Four electrons in a row of four wells, in one dimension

Four electrons (ħ = m = 1) move in the continuum on the whole line, in the potential v(x) = −4 exp(−(x + 3)²) − 4 exp(−(x + 1)²) − 4 exp(−(x − 1)²) − 4 exp(−(x − 3)²). They have the softened Coulomb repulsion w(r) = 1/√(r² + 0.25). E is the lowest singlet, and E′ the lowest triplet.

Bounds, including those on v and orbital energies, are rounded outwards (lower ones down, upper ones up). Gaps come from the printed numbers.

Cutting the line at ±7 with Neumann conditions can only lower E, and v ≥ −0.001 outside. With one, two, three or four electrons out there, their repulsion dropped and the rest bounded as below, the energy is at least −8.797 − 0.001 = −8.798, −6.480 − 2 × 0.001 = −6.482, −3.507 − 3 × 0.001 = −3.510 or −4 × 0.001 = −0.004. So a lower bound for |x| < 7 holds on the whole line, up to −8.798.

Inside the cuts, orbitals 1 to 4 have energies of at least −3.507, −3.289, −2.961, −2.668. Dropping w gives E ≥ −2 × 3.507 − 2 × 3.289 = −13.592.

A preliminary trial state gives E ≤ −10.52. Bazley's inequality w ≥ P[P(w + c)⁻¹P]⁻¹P − c holds for any projection P and shift c > 0. If P keeps the orbital products with energy under the cutoff −10.52 + 6c, all others stay at or above −10.52, and a finite matrix gives the bound. Projected singly, the pairs in the orbitals (1,1,2,2), even or odd under exchange, would trade means for harmonic means:
pair | number | ⟨w⟩ | 1/⟨1/(w + 0.2)⟩ − 0.2
(1,1) even | 1 | 0.838 | 0.612
(1,2) odd | 3 | 0.670 − 0.293 ≈ 0.377 | 0.333
(1,2) even | 1 | 0.670 + 0.293 ≈ 0.963 | 0.732
(2,2) even | 1 | 0.689 | 0.441
First order is about −13.592 + 0.838 + 3 × 0.377 + 0.963 + 0.689 ≈ −9.971. The cutoff −9.32 keeps 109 singlets and gives −10.555. The best trial state's main configurations in the first eight orbitals have these uncertified weights.
orbitals | energy | in that matrix's lowest state | in the best trial state
(1,1,2,2) | −2 × 3.507 − 2 × 3.289 = −13.592 | 0.6148 | 0.6019
(1,2,2,3) | −3.507 − 2 × 3.289 − 2.961 = −13.046 | 0.1464 | 0.1434
(1,1,2,4) | −2 × 3.507 − 3.289 − 2.668 = −12.971 | 0.0813 | 0.0789
(1,1,3,3) | −2 × 3.507 − 2 × 2.961 = −12.936 | 0.0621 | 0.0663
(1,2,3,4) | −3.507 − 3.289 − 2.961 − 2.668 = −12.425 | 0.0354 | 0.0391
(2,2,4,4) | −2 × 3.289 − 2 × 2.668 = −11.914 | 0.0125 | 0.0144
(1,3,4,4) | −3.507 − 2.961 − 2 × 2.668 = −11.804 | 0.0094 | 0.0110
all others | – | 0.0381 | 0.0450

Rayleigh–Ritz with walls at ±7 gives upper bounds, and gaps are relative to w's effect, 3.06.
c | cutoff | Neumann states | lower | upper | gap | time
0.2 | −9.32 | 109 | −10.555 | −10.523 | 1.0% | 0.10 s
0.5 | −7.52 | 297 | −10.542 | −10.529 | 0.42% | 0.19 s
1 | −4.52 | 1028 | −10.5349 | −10.5308 | 0.13% | 1.0 s
So −10.5349 ≤ E ≤ −10.5308. Removing electrons in turn (the least spin is lowest, by Lieb–Mattis) leaves three electrons in [−8.7961, −8.7948], costing 1.7347 to 1.7401, then two electrons in [−6.47942, −6.47941], costing 2.31538 to 2.31669, then one electron in [−3.50631, −3.50630], costing 2.97310 to 2.97312.

The same method encloses the other states.
state | bound without w (inside the cuts) | main orbitals and weight | lower | upper | minus E
lowest triplet | −13.264 | (1,1,2,3), 69% | −10.3879 | −10.3842 | [0.1429, 0.1507]
lowest quintet | −12.425 | (1,2,3,4), 96% | −10.0355 | −10.0342 | [0.4953, 0.5007]
The ratio of the quintet's excitation energy to the triplet's lies in [3.28, 3.51].

Other repulsions give:
w | E | E′ − E
0.1/√(r² + 0.25) | [−13.23671, −13.23623] | [0.29668, 0.29754]
0.25/√(r² + 0.25) | [−12.7339, −12.7320] | [0.2568, 0.2603]
0.5/√(r² + 0.25) | [−11.9532, −11.9496] | [0.2041, 0.2140]
1.5/√(r² + 0.25) | [−9.2380, −9.2306] | [0.0987, 0.1138]